Weighted cluster bounds for the t–J model on a chain with triangles, four-rings and four sites per cell at n = 1/2

Spin-½ electrons move on an infinite one-dimensional lattice with sites A, B, C and D in each cell, and the operators c are projected so that no site is doubly occupied. Each cell's bonds, with the far end's cell offset in brackets, are of three types:
  α: A–B, A–D, B–D
  β: A–C, B–C, C–D
  γ: A–D(1), B–A(1), D–B(1)
Coordination numbers are 5 for A, B and D, and 3 for C.

  H = Σ_bonds [−t T_ij + J(S_i·S_j − (1/4) n_i n_j)],

with T_ij = Σ_σ (c†_iσ c_jσ + h.c.), n_i = n_i↑ + n_i↓ and S_i the spin at i. Here t = 1 and J = 1. There are n = 1/2 electrons per site, or 2 per cell, and e is the ground-state energy per site. How well do clusters of 2 to 10 sites bound e from below?

Bounds are rounded outwards (lower ones down, upper ones up), and a tiny safety margin can shift even round values. Unless stated otherwise, gaps and percentages come from the printed numbers.

Single bonds. First write H as a sum of two-site operators h.
  α, 3 per cell (1 = A, 2 = B): h = −T_12 + S_1·S_2 − 0.25 n_1 n_2. With N = 0 to 2 electrons the lowest levels are 0, −1 and −1.
  β, 3 per cell (1 = A, 2 = C): the same h as α.
  γ, 3 per cell (1 = A, 2 = D): the same h as α.
The minima add, so e ≥ [3 × (−1) + 3 × (−1) + 3 × (−1)]/4 = −2.2500.

Upper bounds come from trial states. Uncorrelated sites, filled at random, have energy −9/64. A Fermi sea with one fixed spin direction on each site in a quadrupled cell (a net spin of 0.19 per site, densities that differ by up to 0.72 on equivalent sites) gives e ≤ −0.8731. Matrix-product states of bond dimension 16, 40 and 100 give e ≤ −1.3383, −1.3475 and −1.3484. A gap is the distance from a lower bound to −1.3484, relative to the energy −9/64 + 1.3484 ≈ 1.2078 gained over the uncorrelated sites.

Anderson's clusters. Averaging a ground state over the lattice's symmetries keeps its energy and gives equivalent terms equal means. The equivalent sites are A ~ B ~ D. So if a cluster operator h has the same total coefficient, for each type of term, as one cell of H − μ Σ n_i, then 4e − 2μ = ⟨h⟩, which is at least the lowest level λ of h over all sectors of particle number and Sᶻ. Each bound has its own best μ, and a cluster's means refer to a mixture of the lowest states of h with the right density. Several clusters (I, II, …) may share h, and then their λ add. In equal sharing, each of them counts once for every symmetric copy that it has per cell. The table gives the lower bound on e when each total is shared equally, and when the shares are optimized. Sites are named by position, so B1 is site B of cell 1.
row | sites | shape | bonds | largest sector | equal weights | optimized | gap | seconds
(a) | A0 B0 C0; A0 B0 A1 | triangle; path | 1α 2β; 1α 1γ | 6 | −1.9581 | −1.9014 | 46% | <0.1
(b) | A0 B0 C0; A0 C0 D1 | triangle; path | 1α 2β; 1β 1γ | 6 | −2.0183 | −1.9369 | 49% | <0.1
(c) | A0 B0 C0 A1 | triangle, one dangling site | 1α 2β 1γ | 12 | −1.9210 | −1.8905 | 45% | <0.1
(d) | A0 B0 C0 D0 A1 | four triangles, one dangling site | 3α 3β 1γ | 30 | −1.7004 | −1.6272 | 23% | 0.1
(e) | A0 B0 C0 D0 A1 B1 | four triangles, 4-ring | 4α 3β 2γ | 90 | −1.5284 | −1.4911 | 12% | 0.2
(f) | A0 A1 B1 C1 D1 B2 | four triangles, two dangling sites | 3α 3β 2γ | 90 | −1.5993 | −1.5028 | 13% | 0.2
(g) | A0 B0 C0 D0 A1 B1 D1 | five triangles, three 4-rings | 6α 3β 3γ | 210 | −1.4297 | −1.4073 | 4.9% | 0.2
(h) | A0 B0 A1 B1 C1 D1 B2 | four triangles, 4-ring, one dangling site | 4α 3β 3γ | 210 | −1.5027 | −1.4613 | 9.3% | 0.6
(i) | A0 B0 C0 D0 A1 B1 C1 D1 | eight triangles, three 4-rings | 6α 6β 3γ | 560 | −1.4000 | −1.4000 | 4.3% | 0.2
(j) | A0 B0 C0 D0 A1 B1 C1 D1 A2 | eight triangles, three 4-rings, one dangling site | 6α 6β 4γ | 1680 | −1.4304 | −1.3868 | 3.2% | 2
(k) | A0 B0 D0 A1 B1 C1 D1 A2 B2 D2 | six triangles, six 4-rings | 9α 3β 6γ | 4200 | −1.3868 | −1.3676 | 1.6% | 3
(l) | A0 B0 C0 D0 A1 B1 C1 D1 A2 B2 | eight triangles, four 4-rings | 7α 6β 5γ | 4200 | −1.4193 | −1.3771 | 2.4% | 7
With equal weights (j) and (l) each lose to some smaller cluster.

Number the sites as listed, from 1. Row (a) has bonds α 12, β 13 23 in I and α 12, γ 23 in II. Its optimized weights, at μ = −2.25, round to
  h on I = 0.62 T_12 − 3(T_13 + T_23)/2 − 0.26 S_1·S_2 + 3(S_1·S_3 + S_2·S_3)/2 + 2.25 n_1 n_2 − 0.75(n_1 n_3 + n_2 n_3)/2 − 1.57(n_1 + n_2)/2 + 2.25 n_3.
  h on II = −3.62 T_12 − 3 T_23 + 3.26 S_1·S_2 + 3 S_2·S_3 − 3 n_1 n_2 − 0.75 n_2 n_3 + 2.86 n_1 + 3.99 n_2 + 1.47 n_3.
With 0, 1, 2, … electrons the lowest levels are about 0.00, −1.405, −1.396, 0.61 on I; 0.00, −1.709, −1.707, 1.44 on II. The proved minima give e ≥ [−1.4051 − 1.7091 − 2.25 × 2]/4 ≥ −1.9036. A separate certificate, not shown, has less rounded coefficients, and its own minima over all particle numbers give −1.9014.

Row (d) has bonds α 12 14 24, β 13 23 34, γ 25. Its optimized weights, at μ = −0.16, round to
  h = −2.71(T_12 + T_24)/2 − 0.29 T_14 − 1.16(T_13 + T_34)/2 − 1.84 T_23 − 3 T_25 + 2.72(S_1·S_2 + S_2·S_4)/2 + 0.28 S_1·S_4 + 1.28(S_1·S_3 + S_3·S_4)/2 + 1.72 S_2·S_3 + 3 S_2·S_5 − 0.47(n_1 n_2 + n_2 n_4)/2 − 0.28 n_1 n_4 − 0.61(n_1 n_3 + n_3 n_4)/2 − 0.14 n_2 n_3 − 0.75 n_2 n_5 − 0.74(n_1 + n_4)/2 + 0.87 n_2 + 0.35 n_5 + 0.16 n_3.
The levels are about 0.00, −3.85, −6.188, −6.189, −6.188, −4.55. The proved minimum gives e ≥ [−6.1893 − 0.16 × 2]/4 ≥ −1.6274. A separate certificate with less rounded coefficients gives −1.6272.

Row (e) has bonds α 12 14 24 56, β 13 23 34, γ 25 46. Its optimized weights, at μ = −0.54, round to
  h = −1.75(T_12 + T_14)/2 − 0.39 T_24 − 0.86 T_56 − 0.24 T_13 − 2.76(T_23 + T_34)/2 − 3(T_25 + T_46)/2 + 2.68(S_1·S_2 + S_1·S_4)/2 + 0.14 S_2·S_4 + 0.18 S_5·S_6 + 0.03 S_1·S_3 + 2.97(S_2·S_3 + S_3·S_4)/2 + 3(S_2·S_5 + S_4·S_6)/2 − 0.51(n_1 n_2 + n_1 n_4)/2 + 0.31 n_2 n_4 − 0.55 n_5 n_6 + 0.32 n_1 n_3 − 1.07(n_2 n_3 + n_3 n_4)/2 − 0.75(n_2 n_5 + n_4 n_6)/2 + 0.04 n_1 + 0.6(n_2 + n_4)/2 + 0.98(n_5 + n_6)/2 + 0.54 n_3.
The levels are about 0.00, −2.81, −4.886, −4.883, −4.886, −4.52, −3.57. The proved minimum gives e ≥ [−4.8864 − 0.54 × 2]/4 = −1.4916. A separate certificate with less rounded coefficients gives −1.4911.

Row (g) has bonds α 12 14 24 56 57 67, β 13 23 34, γ 17 25 46. In its certificate, at μ = −0.58, h is the sum over rows of the coefficient times the average of the operators.
operators | equal share | mean at equal shares (uncertified) | optimized coefficient, rounded
T_ij on α bonds, total −3:
  T_12, T_14, T_24 | 1/2 | 0.56 | −0.7
  T_56, T_57, T_67 | 1/2 | 0.51 | −2.3
S_i·S_j on α bonds, total 3:
  S_1·S_2, S_1·S_4, S_2·S_4 | 1/2 | −0.10 | 3.42
  S_5·S_6, S_5·S_7, S_6·S_7 | 1/2 | −0.16 | −0.42
n_i n_j on α bonds, total −0.75:
  n_1 n_2, n_1 n_4, n_2 n_4 | 1/2 | 0.20 | 2.29
  n_5 n_6, n_5 n_7, n_6 n_7 | 1/2 | 0.25 | −3.04
n_i on A, B and D, total 1.74:
  n_1, n_2, n_4 | 1/2 | 0.51 | −1.83
  n_5, n_6, n_7 | 1/2 | 0.55 | 3.57
The terms that leave no choice add −3(T_13 + T_23 + T_34)/3 − 3(T_17 + T_25 + T_46)/3 + 3(S_1·S_3 + S_2·S_3 + S_3·S_4)/3 − 0.75(n_1 n_3 + n_2 n_3 + n_3 n_4)/3 + 3(S_1·S_7 + S_2·S_5 + S_4·S_6)/3 − 0.75(n_1 n_7 + n_2 n_5 + n_4 n_6)/3 + 0.58 n_3.
The levels are about 0.00, −2.51, −4.469, −4.470, −4.469, −4.469, −4.03, −2.71. The proved minimum gives e ≥ [−4.4697 − 0.58 × 2]/4 ≥ −1.4075. A separate certificate with less rounded coefficients gives −1.4073. Equal weights let ⟨S_1·S_2⟩ exceed ⟨S_5·S_6⟩ by 0.06, and the optimum brings both to about −0.12.

Reweighting (g) gains 0.0224, or 28% of its gap at equal weights. By the unrounded bounds of separate runs, reweighting only S_i·S_j gives 82% of that gain, only n_i n_j gives 33%, only T_ij gives 26% and only n_i gives 22%. Reweighting all but S_i·S_j gives 78%, all but n_i n_j gives 86%, all but T_ij gives 93% and all but n_i gives 91%.

The gap 0.0589 of (g) splits among the terms of H by the difference of their uncertified means:
term | coefficient per site | mean in the bound | in the best trial state | part of the gap
T_ij on α bonds | −0.75 | 0.5814 | 0.6368 | −0.042
T_ij on β bonds | −0.75 | 0.6130 | 0.6346 | −0.016
T_ij on γ bonds | −0.75 | 0.2257 | 0.1110 | 0.086
S_i·S_j on α bonds | 0.75 | −0.1194 | −0.1280 | −0.006
n_i n_j on α bonds | −0.1875 | 0.1992 | 0.1831 | 0.003
S_i·S_j on β bonds | 0.75 | −0.0934 | −0.1082 | −0.011
n_i n_j on β bonds | −0.1875 | 0.1532 | 0.1611 | −0.001
S_i·S_j on γ bonds | 0.75 | −0.0867 | −0.0274 | 0.044
n_i n_j on γ bonds | −0.1875 | 0.2750 | 0.2640 | 0.002

Result: −1.3676 ≤ e ≤ −1.3484, a gap of 1.6%. The lower bound comes from row (k), by a separate certificate that is not shown. The best mean-field energy found, −0.8731, is too high by 0.4753 to 0.4945.